Ground-state phase diagram of the hard-core lattice gas on the chain

The infinite chain has a site at every integer x, and R is the distance between two sites. Each site has an occupation n = 0 or 1, and H = Σ V nᵢnⱼ − Σ μ nᵢ, counting each pair once, with couplings labelled by symmetry class. No two particles may form a pair of class 1, 2, 3, 4, 5 or 6.

class | R² | example | pairs per site
1 | 1 | 0 to 1 | 1
2 | 4 | 0 to 2 | 1
3 | 9 | 0 to 3 | 1
4 | 16 | −3 to 1 | 1
5 | 25 | −4 to 1 | 1
6 | 36 | −4 to 2 | 1
7 | 49 | −5 to 2 | 1
9 | 81 | −6 to 3 | 1
10 | 100 | −6 to 4 | 1

Bound the ground-state energy per site, E₀, for all real V₇, V₉, V₁₀ and μ.

With spatial averages θ = ⟨n⟩ and P = ⟨nᵢnⱼ⟩, the energy per site is E = −μθ + V₇P₇ + V₉P₉ + V₁₀P₁₀. An inequality that holds in every state of a small cluster can be averaged over all the cluster's symmetry images. That makes it a linear constraint on these moments in any configuration, periodic or not. Below, a, b, c, … are the values on a cluster's sites, in order, and brackets give the classes of their pairs.

On the straight row a at −7, b at 0, c at 2, d at 3 [bc, bd, cd excluded; ab in class 7; ac in 9; ad in 10], the integer N = b+c+d−a has ⟨N⟩ = 2θ and ⟨N²⟩ = 4θ − 2P₇ − 2P₉ − 2P₁₀, so N(N−1) ≥ 0 gives L₁ = θ − P₇ − P₉ − P₁₀ ≥ 0.
On the straight row a at −4, b at −3, c at −2, d at −1, e at 0, f at 1, g at 2, k at 3, l at 4, m at 5, o at 6, add these lines, whose means follow the arrows:
  a + o − 2(b + c + d + e + f + g + k + l + m) → −16θ
  2(bl + cm) − (ak + do) → 2P₇
  −(am + bo) → −2P₉
  −4ao → −4P₁₀
  2bm − (al + co) → 0, in a further class 8, with R² = 64
Over 22 allowed states the least sum is −2, so L₂ = 1 − 8θ + P₇ − P₉ − 2P₁₀ ≥ 0.

These, with the obvious P₇ ≥ 0, P₉ ≥ 0 and P₁₀ ≥ 0, enclose a polytope with 5 vertices. As E is linear, its least value at a vertex bounds E₀ from below.

vertex | k with Lₖ = 0 | θ | P₇ | P₉ | P₁₀ | E
I | 1 | 0 | 0 | 0 | 0 | 0
II | 1, 2 | 1/7 | 1/7 | 0 | 0 | (V₇ − μ)/7
III | 2 | 1/8 | 0 | 0 | 0 | −μ/8
IV | 1, 2 | 1/9 | 0 | 1/9 | 0 | (V₉ − μ)/9
V | 1, 2 | 1/10 | 0 | 0 | 1/10 | (V₁₀ − μ)/10

Periodic structures realize these:
I: the empty lattice.
II: particles only where x ≡ 0 mod 7 (7-site cell).
III: particles only where x ≡ 0 mod 8 (8-site cell).
IV: particles only where x ≡ 0 mod 9 (9-site cell).
V: particles only where x ≡ 0 mod 10 (10-site cell).

As all 5 are realized, the bound is always exact. A realized vertex is a ground state wherever no adjacent vertex (in brackets) is lower, for example:
III: μ ≥ 0 (I), 8V₇ ≥ μ (II), 8V₉ + μ ≥ 0 (IV), 4V₁₀ + μ ≥ 0 (V).
IV: μ ≥ V₉ (I), 9V₇ ≥ 7V₉ + 2μ (II), 8V₉ + μ ≤ 0 (III), 9V₁₀ + μ ≥ 10V₉ (V).
V: μ ≥ V₁₀ (I), 10V₇ ≥ 7V₁₀ + 3μ (II), 4V₁₀ + μ ≤ 0 (III), 10V₉ ≥ 9V₁₀ + μ (IV).

The last table starts from the box in which each moment has its own range, and admits the Lₖ by cluster size. It counts the region's vertices and those that a structure realizes. The searches whose results were kept took 0.07 s, with candidate clusters and inequalities already listed.

inequalities | vertices | realized | relative volume
none | 16 | 1 | 121000
up to 4 sites | 5 | 1 | 5040
up to 11 sites | 5 | 5 | 1.00